Does a stack of four dielectric layers reflect at every angle up to 45°?

An infinite stack of period 1 has thicknesses d = 0.3, 0.3, 0.3 and 0.1 and permittivities ε = 20, 2.5, 2 and 5. Let ν be the period over the vacuum wavelength, and λ = (2πν)². Light that has angle θ in vacuum obeys −(p u′)′ = λ w u, with p = 1 and w = ε − sin²θ for TE waves, or p = 1/ε and w = 1 − sin²θ/ε for TM waves. The first gap runs from ν₁ to ν₂. Is any frequency in it for both polarizations and all θ ≤ 45°?

Bounds are rounded outwards (lower ones down, upper ones up). Percentages come from the printed numbers.

As θ grows w falls, so by min–max every edge rises, and only ν₂ at 0° and ν₁ at 45° matter. At 0° the two polarizations have the same bands, so start there with TE. The edges are the two lowest antiperiodic eigenvalues λⱼ = 1/xⱼ, and by Hadamard's theorem the period's transfer matrix has (2 + tr T)/4 = Π(1 − λxⱼ). A layer with r = d/p, m = wd and φ² = λrm multiplies (u, pu′) by [[cos φ, r sin φ/φ], [−λm sin φ/φ, cos φ]]. The running product T is a power series with exact rational coefficients, shown here cut short and rounded:

through layer | r | m | T₁₁ | T₁₂ | T₂₁ | T₂₂
1 | 0.3 | 6 | 1 − 0.9λ + 0.135λ² | 0.3 − 0.09λ | −6λ + 1.8λ² | 1 − 0.9λ + 0.135λ²
2 | 0.3 | 0.75 | 1 − 2.8125λ + 0.84586λ² | 0.6 − 0.405λ | −6.75λ + 3.1781λ² | 1 − 1.2375λ + 0.31430λ²
3 | 0.3 | 0.6 | 1 − 4.9275λ + 2.1145λ² | 0.9 − 0.83925λ | −7.35λ + 5.4911λ² | 1 − 1.6875λ + 0.68082λ²
4 | 0.1 | 0.5 | 1 − 5.6875λ + 2.7931λ² | 1 − 1.0313λ | −7.85λ + 8.1428λ² | 1 − 2.1625λ + 1.1465λ²

The full, unrounded product has
(2 + tr T)/4 ≈ 1 − 1.9625 λ + 0.984885 λ² − 0.197183 λ³ + 0.0212168 λ⁴ − 0.00142397 λ⁵ + …

The xⱼ are the Green's operator's eigenvalues, all positive, and Newton's identities give its traces sₙ = Σ xⱼⁿ:
s₁ = Σr Σm/4 = 1×7.85/4 = 1.9625
s₂ ≈ 1.9625 s₁ − 0.984885 × 2 ≈ 1.88164
s₃ ≈ 1.9625 s₂ − 0.984885 s₁ + 0.197183 × 3 ≈ 2.35143
s₄ ≈ 1.9625 s₃ − 0.984885 s₂ + 0.197183 s₁ − 0.0212168 × 4 ≈ 3.06359
s₅ ≈ 1.9625 s₄ − 0.984885 s₃ + 0.197183 s₂ − 0.0212168 s₁ + 0.00142397 × 5 ≈ 4.03292

Since x₁ ≤ s₁, ν₁ ≥ 0.113 (Lyapunov, Krein). The ratio sₙ/sₙ₋₁ bounds x₁ from below, being a weighted mean of the xⱼ. Likewise the roots of (s₃ − xs₂)(s₅ − xs₄) = (s₄ − xs₃)² are Ritz values, and bound x₁ and x₂ from below. From these s₂ to s₅, x² − 1.6345x + 0.41447 ≈ 0, so x₁ ≥ 1.3206 and x₂ ≥ 0.313. Each leaves less of s₅ for the other: x₁⁵ + x₂⁵ ≤ s₅, with x₂ ≤ x₁, gives x₁ ≤ 1.3215 and x₂ ≤ 0.440. The exact traces confirm all four. Without rounding, in terms of ν = 1/(2π√x), and ending at other traces, against a true gap of about 0.12954 (uncertified, from the roots of 2 + tr T):

last trace | ν₁ | ν₂ | share of the gap proved
1 | ≥ 0.113 | ≥ 0.160 | none
2 | [0.135, 0.163] | ≥ 0.161 | none
3 | [0.1380, 0.1424] | ≥ 0.185 | 32.9%
4 | [0.13837, 0.13900] | [0.209, 0.390] | 54.0%
5 | [0.138449, 0.138490] | [0.242, 0.285] | 79.9%
6 | [0.1384572, 0.1384595] | [0.260, 0.271] | 93.8%
7 | [0.1384577, 0.1384579] | [0.2662, 0.2686] | 98.6%
8 | [0.1384577, 0.1384578] | [0.26763, 0.26812] | 99.7%
9 | [0.1384577, 0.1384578] | [0.26792, 0.26803] | 99.9%

For TM at 45°:

through layer | r | m | T₁₁ | T₁₂ | T₂₁ | T₂₂
1 | 6 | 0.2925 | 1 − 0.8775λ + 0.12833λ² | 6 − 1.755λ | −0.2925λ + 0.085556λ² | 1 − 0.8775λ + 0.12833λ²
2 | 0.75 | 0.24 | 1 − 1.1869λ + 0.27941λ² | 6.75 − 2.9756λ | −0.5325λ + 0.32968λ² | 1 − 2.4075λ + 0.67306λ²
3 | 0.6 | 0.225 | 1 − 1.5739λ + 0.56528λ² | 7.35 − 4.8893λ | −0.7575λ + 0.63773λ² | 1 − 3.9938λ + 1.5400λ²
4 | 0.5 | 0.09 | 1 − 1.9751λ + 0.92248λ² | 7.85 − 7.0553λ | −0.8475λ + 0.79710λ² | 1 − 4.6778λ + 2.0750λ²

The full, unrounded product has
(2 + tr T)/4 ≈ 1 − 1.66321875 λ + 0.7493583 λ² − 0.1343884 λ³ + 0.01293898 λ⁴ − 0.0007765852 λ⁵ + …

s₁ = Σr Σm/4 = 7.85×0.8475/4 = 1.66321875
s₂ ≈ 1.66321875 s₁ − 0.7493583 × 2 ≈ 1.267580
s₃ ≈ 1.66321875 s₂ − 0.7493583 s₁ + 0.1343884 × 3 ≈ 1.265081
s₄ ≈ 1.66321875 s₃ − 0.7493583 s₂ + 0.1343884 s₁ − 0.01293898 × 4 ≈ 1.325996
s₅ ≈ 1.66321875 s₄ − 0.7493583 s₃ + 0.1343884 s₂ − 0.01293898 s₁ + 0.0007765852 × 5 ≈ 1.410133

From these s₂ to s₅, x² − 1.36812x + 0.319337 ≈ 0, so x₁ ≥ 1.0695 and x₂ ≥ 0.298. Then x₁ ≤ 1.0708 and x₂ ≤ 0.405. The exact traces confirm all four. Without rounding, in terms of ν = 1/(2π√x), and ending at other traces, against a true gap of about 0.1209:

last trace | ν₁ | ν₂ | share of the gap proved
1 | ≥ 0.123 | ≥ 0.174 | none
2 | [0.149, 0.183] | ≥ 0.178 | none
3 | [0.1530, 0.1594] | ≥ 0.197 | 31.1%
4 | [0.1536, 0.1548] | [0.219, 0.408] | 53.1%
5 | [0.153803, 0.153894] | [0.250, 0.292] | 79.5%
6 | [0.1538231, 0.1538285] | [0.2683, 0.2775] | 94.7%
7 | [0.1538244, 0.1538248] | [0.2734, 0.2753] | 98.9%
8 | [0.1538244, 0.1538245] | [0.27447, 0.27482] | 99.8%
9 | [0.1538244, 0.1538245] | [0.274678, 0.274744] | 99.96%

So ν₁ at 45° lies in [0.1538244, 0.1538245] for TM, and nine traces likewise put it in [0.1410, 0.1411] for TE, against [0.26792, 0.26803] for ν₂ at 0°. Hence 0.1538245 < ν < 0.26792 is in the gap throughout, which is 88% of the gap proved at 0°.